Certified bond orders and spin correlations of an acyclic C₁₂H₁₄ hydrocarbon in the Pariser–Parr–Pople model

The molecule is C₁₂H₁₄, with the SMILES C=CC(=C)C(=C)C=C(C=C)C=C. Its 12 carbons, numbered in that order, have one π orbital each, and the 11 bonds are 1–2–3–4, 5–6, 7–8–9–10, 11–12, 3–5, 5–7 and 8–11. The Hamiltonian is H = −t Σ hᵢⱼ + U Σ nᵢ↑nᵢ↓ + Σ Vᵢⱼ(nᵢ − 1)(nⱼ − 1), where hᵢⱼ = Σσ (c†ᵢσ cⱼσ + h.c.) hops along a bond. Here t = 2.4 eV and U = 11.26 eV. The geometry is idealized as flat, with bonds of 1.4 Å and 120° angles; 1–2–3–5, 2–3–5–7, 3–5–7–8, 5–7–8–9, 11–8–9–10 and 7–8–11–12 are trans. The last sum has each pair of atoms once. At r Å apart, Vᵢⱼ is Ohno's form U/√(1 + (Ur/14.4)²) rounded to 0.01 eV, which at the shortest distances gives 7.59 eV at 1.40 Å, 5.25 eV at 2.425 Å and 4.68 eV at 2.80 Å.

Consider the lowest state of this finite lattice model with 12 π electrons and total spin S = Sᶻ = 0, or the equal mixture if there are several. We bound its expectation values of 11 local operators X, such as h₁₂, n₆↑n₆↓ and S₁·S₂. A bond's order is ⟨hᵢⱼ⟩/2.

Bounds are rounded outwards (lower ones down, upper ones up, after a tiny safety margin that can shift even round values). Ratios and percentages come from the printed numbers.

The Hückel levels are ±5.227, ±4.410, ±2.839, ±2.400, ±1.431 and ±0.850 eV, so 12 free electrons close a shell below a gap of 1.700 eV. Atom by atom, the frontier orbitals are (0.11, 0.04, −0.09, −0.26, 0.19, 0.55, −0.38, −0.33, 0.13, 0.38, 0.13, 0.38) at −0.850 eV and (0.11, −0.04, −0.09, 0.26, −0.19, 0.55, −0.38, 0.33, 0.13, −0.38, 0.13, −0.38) at 0.850 eV. A Lanczos vector of spin 0 over 853,776 determinants shows that the lowest singlet has ⟨H⟩ ≤ −24.2115 eV, against −22.2483 eV for the best determinant found, a correlation energy of 1.9632 eV. So that singlet's ⟨X⟩ lies between the least and greatest values over all moments that obey its ceiling on ⟨H⟩, make ⟨A†B⟩ a positive semidefinite matrix, and have ⟨A†Z⟩ = 0 for Z = Σnᵢ − 12 and the total Sᶻ and S⁺. They are also invariant under spin rotations and particle–hole conjugation. A and B run over 1, cᵢσ, nᵢ, nᵢ↑nᵢ↓, cᵢ↑cᵢ↓ and the spins Sᵢ and the families below, together with adjoints, spin-rotated images and i ↔ j.

level | added | moments | ⟨H⟩ ≥ | room under the ceiling | room/correlation energy | seconds for all X
1 | nᵢ↓cᵢ↑ on the 12 atoms | 408 | −28.2595 | 4.0480 | 206% | 2.4
2 | c†ᵢσ cⱼσ′ and cᵢσ cⱼσ′ on the 11 bonds | 809 | −25.1510 | 0.9395 | 48% | 10
3 | Sᶻᵢcⱼ↑ + S⁻ᵢcⱼ↓ on the 11 bonds; nᵢcⱼ↑ on the 11 bonds | 1585 | −24.6430 | 0.4315 | 22% | 48
4 | stationarity conditions, ⟨[H, A†B]⟩ = 0, true of any eigenstate, for A and B of the form cᵢ↑ or nᵢ↓cᵢ↑ | 1717 | −24.6430 | 0.4315 | 22% | 60

Each end of each interval on ⟨X⟩ has its own verified certificate.

X | free electrons | level 1 | level 2 | level 3 | level 4 | trial state
h₁₂ | 1.811 | [−0.45, 2.01] | [0.86, 2.00] | [1.200, 1.956] | [1.200, 1.956] | 1.730
h₂₃ | 0.829 | [−0.85, 1.96] | [0.04, 1.54] | [0.233, 1.270] | [0.233, 1.270] | 0.719
h₃₄ | 1.660 | [−0.62, 2.01] | [0.69, 1.94] | [1.041, 1.880] | [1.041, 1.880] | 1.614
h₃₅ | 0.733 | [−0.85, 1.90] | [0.04, 1.46] | [0.208, 1.193] | [0.208, 1.193] | 0.641
h₅₆ | 1.588 | [−0.71, 2.01] | [0.58, 1.91] | [0.894, 1.834] | [0.894, 1.834] | 1.560
h₁₂ − h₃₅ | 1.078 | [−1.46, 2.70] | [−0.12, 1.76] | [0.324, 1.587] | [0.324, 1.587] | 1.089
n₅↑n₅↓ | 0.250 | [0.01, 0.48] | [0.07, 0.36] | [0.114, 0.298] | [0.114, 0.298] | 0.197
n₆↑n₆↓ | 0.250 | [−0.01, 0.50] | [0.02, 0.32] | [0.048, 0.259] | [0.048, 0.259] | 0.149
S₁·S₂ | −0.308 | [−0.75, 0.75] | [−0.65, −0.12] | [−0.586, −0.243] | [−0.586, −0.243] | −0.439
S₃·S₅ | −0.050 | [−0.69, 0.69] | [−0.41, 0.19] | [−0.262, 0.072] | [−0.262, 0.072] | −0.064
S₆·S₇ | 0.000 | [−0.74, 0.74] | [−0.36, 0.46] | [−0.282, 0.393] | [−0.282, 0.393] | 0.059

Level 3 proves that bond 1–2 has a higher order than 3–5. No level proves that the interaction lowers ⟨n₆↑n₆↓⟩, that the interaction lowers ⟨S₁·S₂⟩, that the spins on atoms 6 and 7 are ferromagnetically correlated or that the interaction lowers ⟨n₅↑n₅↓⟩, as in the trial state. Subtracting level 4's intervals of h₁₂ and h₃₅ would give [0.007, 1.748], 1.38 times as wide as bounding the difference itself. Stationarity narrows no interval at these digits.

A worse trial state raises the ceiling. At level 3 the interval for h₃₅ then grows like this:

ceiling raised by | room | interval | width/√room
0 | 0.4315 | [0.208, 1.193] | 1.5
0.4 | 0.8315 | [0.013, 1.367] | 1.5
1 | 1.4315 | [−0.209, 1.544] | 1.5
6 | 6.4315 | [−1.234, 2.000] | 1.3

From the first row to the third, the width goes as the room to the power 0.48, near the ½ expected if the least energy at fixed ⟨X⟩ is quadratic in ⟨X⟩.